Two-sided bounds on the ionization energies of HCCLi

HCCLi is linear, in the order H–C–C′–Li along z. It has C–H = 1.08 Å, C–C′ = 1.23 Å and C′–Li = 1.88 Å. Ĥ is the Coulomb Hamiltonian of 10 electrons (6 more are frozen) in 9 orbitals: 4σ² 5σ² 6σ² 1π⁴ of Hartree–Fock (RHF) in cc-pVDZ, and the span of their 4 most occupied MP2 natural virtuals. Its rounded integrals define a finite-basis problem, not the continuum one. Energies are in eV, with totals counted from E(RHF) = −83.701 Eh. The Fock levels are 4σ −25.35 (47% on C), 5σ −17.81 (56% on C), 6σ −11.40 (75% on C′), 1π −8.65 (52% on C), 2π 10.28 (51% on C′), 7σ 16.10 and 8σ 23.31 (49% on C). Percentages are uncertified weights of orbitals on atoms and, below, of vectors in excitations i → a of the RHF determinant (only the largest are listed).

ψ is the lowest of 1436 ¹A₁ states (in C₂v). Bound the vertical ionization energies I₁ ≤ I₂ ≤ …, counted within each symmetry, to ²B₂ and ²A₁ states of HCCLi⁺ in the same orbitals, with trial spaces of up to n + 1 holes and n particles (1h, 2h1p, …) and sharp floors under higher levels. Bounds are rounded outwards. Widths are taken from the printed bounds; other table entries, intermediate steps and diagnostics use unrounded values.

As exceptions, the intervals for I + ε and comparisons between bounds come from the printed numbers. In the tables, the Ritz value θ₁ is an upper bound, and so is rounded up.

A converged Temple bound fixes ψ's energy at −3.1398. Counted from there, Ritz values θ_j are upper bounds on I_j. Let W be the Gram matrix of their residuals, with W₁₁ = σ₁². Let β_m be level m + 1, rounded down after an untimed diagonalization and proved by a Cholesky factorization, so that I_(m+1) ≥ β_m. If θ_m < β_m, the eigenvalues of the m×m matrix θ_j δ_jk − W_jk/√((β_m − θ_j)(β_m − θ_k)) are lower bounds on I₁ to I_m (Lehmann; Temple for m = 1).

²B₂ has 2200 states, beginning with 92% 1π hole, 94% 1π² → 2π, 96% 1π² → 2π and 92% 1π² → 2π, and β₁ = 16.25, β₂ = 17.40 and β₃ = 18.30. The bare 1π hole has θ = 8.654 + 3.140, and 14% of its variance is from 2h1p terms; its largest part is 22% 1π³ → 2π². At 4h3p, θ₁ = 8.963, θ₂ = 16.285, W₁₁ = 7.091, W₂₂ = 2.709 and |W₁₂| = 0.1938. Temple gives I₁ ≥ 8.963 − 7.091/(16.25 − 8.963) ≈ 7.98. For m = 2 the diagonal is 8.963 − 7.091/8.437 = 8.12 and 16.285 − 2.709/1.115 = 13.86, and the coupling 0.1938/√(8.437×1.115) = 0.0632, so I₁ ≥ 8.12 and I₂ ≥ 13.85.
space | size | ms | θ₁ | σ₁ | I₁ ≥ (m = 1) | I₁ ≥ (m = 2) | I₁ ≥ (m = 3) | I₂ without β₁
1h | 1 | 4 | 11.80 | 10.9 | −15.10 | – | – | –
2h1p | 26 | 12 | 11.11 | 9.95 | −8.16 | – | – | ≤ 17.80
3h2p | 200 | 15 | 9.04 | 3.45 | 7.38 | −232 | −645 | [7.62, 17.22]
4h3p | 725 | 61 | 8.97 | 2.66 | 7.98 | 8.12 | 8.20 | [14.94, 16.29]
5h4p | 1475 | 380 | 8.877 | 0.572 | 8.832 | 8.838 | 8.841 | [15.78, 16.27]
6h5p | 2000 | 1100 | 8.875 | 0.312 | 8.861 | 8.862 | 8.863 | [16.2425, 16.2506]
At 4h3p, m = 3 is 1.3 times as tight as Temple. At 3h2p, m = 3 is 390 times looser than Temple.

²A₁ has 2308 states, beginning with 85% 6σ hole, 77% 5σ hole, 74% 6σ 1π → 2π and 92% 6σ 1π → 2π, and β₁ = 15.94, β₂ = 18.01 and β₃ = 19.11. The bare 6σ hole has θ = 11.399 + 3.140, and 32% of its variance is from 2h1p terms; its largest part is 30% 6σ 1π² → 2π². At 3h2p, Temple gives I₁ ≥ 10.522 − 5.421²/(15.94 − 10.522) ≈ 5.09.
space | size | ms | θ₁ | σ₁ | I₁ ≥ (m = 1) | I₁ ≥ (m = 2) | I₁ ≥ (m = 3) | I₂ without β₁
1h | 3 | 14 | 14.54 | 13.3 | −113 | – | – | ≤ 20.96
2h1p | 37 | 14 | 12.44 | 9.87 | −15.36 | – | – | ≤ 18.45
3h2p | 229 | 18 | 10.53 | 5.42 | 5.09 | −6.33 | – | [6.66, 16.54]
4h3p | 767 | 74 | 10.17 | 2.89 | 8.71 | 9.08 | 8.93 | [11.17, 16.08]
5h4p | 1541 | 610 | 10.07 | 1.33 | 9.76 | 9.84 | 9.86 | [15.23, 15.97]
6h5p | 2079 | 1600 | 10.051 | 0.372 | 10.026 | 10.033 | 10.035 | [15.868, 15.945]
At 6h5p, m = 3 is 1.6 times as tight as Temple. At 3h2p, m = 2 is 3.1 times looser than Temple.

The best bounds, including those from β, compare with Koopmans' theorem (ε is the Fock level, as rounded) as follows, for the distinct tabulated levels enclosed to within 2 eV:
state | largest part | I | width/I | Koopmans' −ε | I + ε
1 ²B₂ | 92% 1π hole | [8.863, 8.875] | 0.14% | 8.65 | [0.213, 0.225]
1 ²A₁ | 85% 6σ hole | [10.035, 10.051] | 0.16% | 11.40 | [−1.365, −1.349]
2 ²A₁ | 77% 5σ hole | [15.94, 15.945] | 0.031% | 17.81 | [−1.870, −1.865]
2 ²B₂ | 94% 1π² → 2π | [16.25, 16.2506] | 0.0037% | – | –